CN¹²⁺ at a bond length of 0.3: a two-sided bound from Temple's inequality, and the terms that raise the lower bound

An electron moves around two fixed nuclei on the z axis: A, of charge 7, at z = −0.15, and B, of charge 6, at z = 0.15. Its distances are a from A and b from B. E is the ground-state energy. In atomic units, without the constant Coulomb energy between A and B,
  H = −∇²/2 + V, with V = −7/a − 6/b.
The task is to bound E from both sides, without a basis set. Proved bounds are rounded outwards at each step, starting from unrounded values. The window and the final percentages come from the printed energies, and a number after “at most” is rounded up.

Use the prolate spheroidal coordinates λ = 10(a + b)/3 and μ = 10(a − b)/3, and let p = λ² − μ², so that λ ≥ 1, −1 ≤ μ ≤ 1 and V = 20μ/(3p) − 260λ/(3p). The lowest state is unique and has no nodes, so it is a function of λ and μ. With Δ = ∇²,
  |∇λ|² = 400(λ² − 1)/(9p), |∇μ|² = 400(1 − μ²)/(9p), ∇λ·∇μ = 0, Δλ = 800λ/(9p), Δμ = −800μ/(9p).

Let E₁ be the next level among states of this form, or the start of their continuum if there is none. On these states (H − E)(H − E₁) ≥ 0, as no level lies between. For a trial state with mean ⟨H⟩ < E₁ and variance σ² = ⟨H²⟩ − ⟨H⟩², that gives
  ⟨H⟩ − σ²/(E₁ − ⟨H⟩) ≤ E ≤ ⟨H⟩ (Temple's inequality).
E₁ may be replaced by a proved lower bound that is still above ⟨H⟩, but not by a variational estimate, which is too high. So first bound E₁ from below.

Give the nuclei shares κ₁ and κ₂ of the kinetic energy, with κ₁ + κ₂ = 1. The two parts are hydrogen-like, with levels −49/(2κ₁n²) and −18/(κ₂n²) for n ≥ 1. At the best split, these add up to −(7/n₁ + 6/n₂)²/2. By Weyl's inequality, n₁ = n₂ = 1 bounds the lowest level, and n₁ = 2, n₂ = 1 the second. This proves E₁ ≥ −45.125.

That argument ignores how much the two nuclei's lowest orbitals overlap. The Birman–Schwinger principle uses it. Let T = (k² − ∇²)/2. The eigenvalues of T⁻¹(1/a) are 1/(kn) for n ≥ 1, and the largest belongs to the Sturmian exp(−ka). So in the inner product ⟨f|T|g⟩,
  kT⁻¹(7/a + 6/b) ≤ 13/2 + (7Π₁ + 6Π₂)/2,
where Π₁ and Π₂ project on the two nuclei's Sturmians. Their overlap is O = (1 + w) exp(−w), with w = 0.3k, so the second largest eigenvalue of 7Π₁ + 6Π₂ is Λ = 6.5 − √(0.25 + 42O²). At most one level lies below −k²/2 if 13/2 + Λ/2 ≤ k. Iterate, working from unrounded values and rounding k up:
  k | O | Λ | 13/2 + Λ/2
  9.5 | 0.2227 | 4.9726 | 8.9863
  8.99 | 0.2492 | 4.8093 | 8.9047
  8.91 | 0.2536 | 4.7821 | 8.8911
  8.9 | 0.2542 | 4.7787 | 8.8893
  8.89 | 0.2547 | 4.7752 | 8.8876
The condition holds at k = 8.89, which proves E₁ ≥ −39.6.

The better of these is E₁ ≥ −39.6. Now take ψ = P exp(−S). For any function g,
  H(g exp(−S)) = (Wg + ∇S·∇g − Δg/2) exp(−S), with W = V + ΔS/2 − |∇S|²/2.
The variance is the mean square of Hψ/ψ − ⟨H⟩, the deviation of the local energy. Each round shows how much of it lies in a few regions, but chooses its term by scanning a fixed list of 17 terms for P and 3 for S, with S limited to three terms in all. A constant in a denominator is tried at two values, and the better is used. Terms are ranked by the lower bound that they give. The best term, one of the next four, the one with the lowest ⟨H⟩ and a few drawn at random are shortlisted and optimized more thoroughly, and the best of them is kept. A large variational calculation, which is no part of the proof, is done first to set the regions and the constants, to measure gains and to judge when to stop.
The tables below are only computed. Those of the shortlists use unrounded values, and leave out near-ties with the best. For each state that is kept, P is optimized again after S is rounded, and ⟨H⟩ and σ² are enclosed by quadrature with rigorous error bounds.

Start with S = 1.27λ + 0.8μ and P = 1. The local energy is
  W = −16129(λ² − 1)/(450p) − 128(1 − μ²)/(9p) − 272λ/(9p) − 260μ/(9p),
so its mean and variance follow from those of its terms, which are shown rounded:
  term | mean | covariances with the terms so far
  (λ² − 1)/p | 0.65619 | 0.06686
  (1 − μ²)/p | 0.34381 | −0.06686, 0.06686
  λ/p | 0.83336 | −0.0539, 0.0539, 0.3140
  μ/p | −0.27505 | 0.0098, −0.0098, −0.2599, 0.3349
Then ⟨H⟩ ≈ −45.649 and σ² ≤ 85.6. Temple's correction is at most 85.6/6.04 ≤ 14.2, which proves −59.9 ≤ E ≤ −45.64.

Round 1. Of five regions, which may overlap, those with the most variance are:
  region | probability | share of σ² | mean deviation there
  a < 0.08 | 11% | 4% | 2.8
  b < 0.1 | 2% | 77% | −45
  μ > 0.8 | 1% | 60% | −39
With S = αλ + βμ, some shortlisted terms for P have these values of ∇S·∇g − Δg/2:
  g = 1/(1 + λ − μ): (400(λ + μ)/(1 + λ − μ)² + 400α(1 − λ²)/(1 + λ − μ)² + 400β(1 − μ²)/(1 + λ − μ)² + 400(μ² − λ²)/(1 + λ − μ)³)/(9p)
  g = λ²μ²: (400(μ² − λ²) + 800α(λ³μ² − λμ²) + 800β(λ²μ − λ²μ³))/(9p)
  g = μ³: (1200(2μ³ − μ) + 1200β(μ² − μ⁴))/(9p)
  g = μ²: (400(3μ² − 1) + 800β(μ − μ³))/(9p)
  g = λμ: (400αμ(λ² − 1) + 400βλ(1 − μ²))/(9p)
With all the parameters optimized again for each shortlisted term:
  term | its coefficient | ⟨H⟩ | σ² | lower bound
  μ² in S | −0.34 | −47.4220 | 2.33 | −47.720
  1/(1 + λ − μ) in P | −9.3 | −46.0536 | 45.9 | −53.16
  λ²μ² in P | 0.18 | −46.7308 | 78.1 | −57.7
  μ³ in P | −0.029 | −45.8289 | 85.6 | −59.6
  μ² in P | 0.43 | −47.4305 | 2.53 | −47.753
  λμ in P | −0.14 | −45.2994 | 75.9 | −58.6
Keep μ² in S, although μ² in P gives a lower ⟨H⟩. Rounded, S = 1.31λ + 0.17μ − 0.34μ² and P = 1.
Then ⟨H⟩ ≈ −47.4217 and σ² ≤ 2.35. Temple's correction is at most 2.35/7.82 ≤ 0.301, which proves −47.723 ≤ E ≤ −47.421.

Round 2. Of five regions, which may overlap, those with the most variance are:
  region | probability | share of σ² | mean deviation there
  a < 0.08 | 8% | 29% | −1.7
  λ > 2.57 | 8% | 19% | 2.2
  μ < −0.9 | 7% | 16% | 0.3
With S = αλ + βμ + γμ², some shortlisted terms for P have these values of ∇S·∇g − Δg/2:
  g = μ³: (1200(2μ³ − μ) + 1200β(μ² − μ⁴) + 2400γ(μ³ − μ⁵))/(9p)
  g = 1/(3 + λ): (400α(1 − λ²)/(3 + λ)² + 400λ/(3 + λ)² + 400(1 − λ²)/(3 + λ)³)/(9p)
  g = μ⁵: (2000(3μ⁵ − 2μ³) + 2000β(μ⁴ − μ⁶) + 4000γ(μ⁵ − μ⁷))/(9p)
  g = μ⁴: (800(5μ⁴ − 3μ²) + 1600β(μ³ − μ⁵) + 3200γ(μ⁴ − μ⁶))/(9p)
  g = μ: (400β(1 − μ²) + 800γ(μ − μ³) + 400μ)/(9p)
  g = λ: (400α(λ² − 1) − 400λ)/(9p)
  g = λ²: (400(1 − 3λ²) + 800α(λ³ − λ))/(9p)
With all the parameters optimized again for each shortlisted term:
  term | its coefficient | ⟨H⟩ | σ² | lower bound
  μ³ in P | 0.029 | −47.4341 | 1.46 | −47.620
  1/(3 + λ) in P | −1.5 | −47.4391 | 1.31 | −47.606
  μ⁵ in P | 0.015 | −47.4340 | 1.60 | −47.638
  μ⁴ in P | −0.028 | −47.4277 | 1.57 | −47.628
  μ in P | 0.42 | −47.4357 | 1.18 | −47.586
  λ in P | 0.38 | −47.4388 | 1.33 | −47.608
  λ² in P | −0.018 | −47.4366 | 1.51 | −47.629
Keep μ in P, although 1/(3 + λ) in P gives a lower ⟨H⟩. Rounded, S = 1.31λ + 0.65μ − 0.44μ² and P = 1 + 0.42μ.
Then ⟨H⟩ ≈ −47.4335 and σ² ≤ 1.22. Temple's correction is at most 1.22/7.83 ≤ 0.156, which proves −47.590 ≤ E ≤ −47.433.

Round 3. Of five regions, which may overlap, those with the most variance are:
  region | probability | share of σ² | mean deviation there
  b < 0.1 | 7% | 17% | −1.3
  λ > 2.57 | 8% | 37% | 2.2
  μ > 0.8 | 7% | 15% | −0.5
With S = αλ + βμ + γμ², some shortlisted terms for P have these values of ∇S·∇g − Δg/2:
  g = 1/λ²: (1200/λ⁴ + 800α/λ³ − 400/λ² − 800α/λ)/(9p)
  g = λ³: (1200(λ − 2λ³) + 1200α(λ⁴ − λ²))/(9p)
  g = λ²μ²: (400(μ² − λ²) + 800α(λ³μ² − λμ²) + 800β(λ²μ − λ²μ³) + 1600γ(λ²μ² − λ²μ⁴))/(9p)
  g = 1/(1 + λ): (400α(1 − λ²)/(1 + λ)² + 400λ/(1 + λ)² + 400(1 − λ²)/(1 + λ)³)/(9p)
With all the parameters optimized again for each shortlisted term:
  term | its coefficient | ⟨H⟩ | σ² | lower bound
  1/λ² in P | −0.022 | −47.44495 | 0.536 | −47.5132
  λ³ in P | −0.0023 | −47.44624 | 0.646 | −47.5285
  λ²μ² in P | −0.0019 | −47.43596 | 1.16 | −47.584
  1/(3 + λ − μ) in P | −1.3 | −47.45182 | 0.238 | −47.4821
  1/(1 + λ) in P | −0.20 | −47.44188 | 0.587 | −47.5167
Keep 1/(3 + λ − μ) in P. Rounded, S = 1.415λ + 0.61μ − 0.466μ² and P = 1 + 0.346μ − 1.26/(3 + λ − μ).
Then ⟨H⟩ ≈ −47.45182 and σ² ≤ 0.239. Temple's correction is at most 0.239/7.85 ≤ 0.0305, which proves −47.4824 ≤ E ≤ −47.4518.
In one more round, the best term closes less than a fifth of the gap from the last table's best bound to the large calculation's E, so stop here.

The window is 0.031 wide, at most 6.5×10⁻⁴ of the binding energy below the continuum at 0. The large variational calculation gives E ≈ −47.4529 and E₁ ≤ −27.7 (computed). So 96% of the window lies below E, and a better bound on E₁ could cut Temple's correction by at most 61%.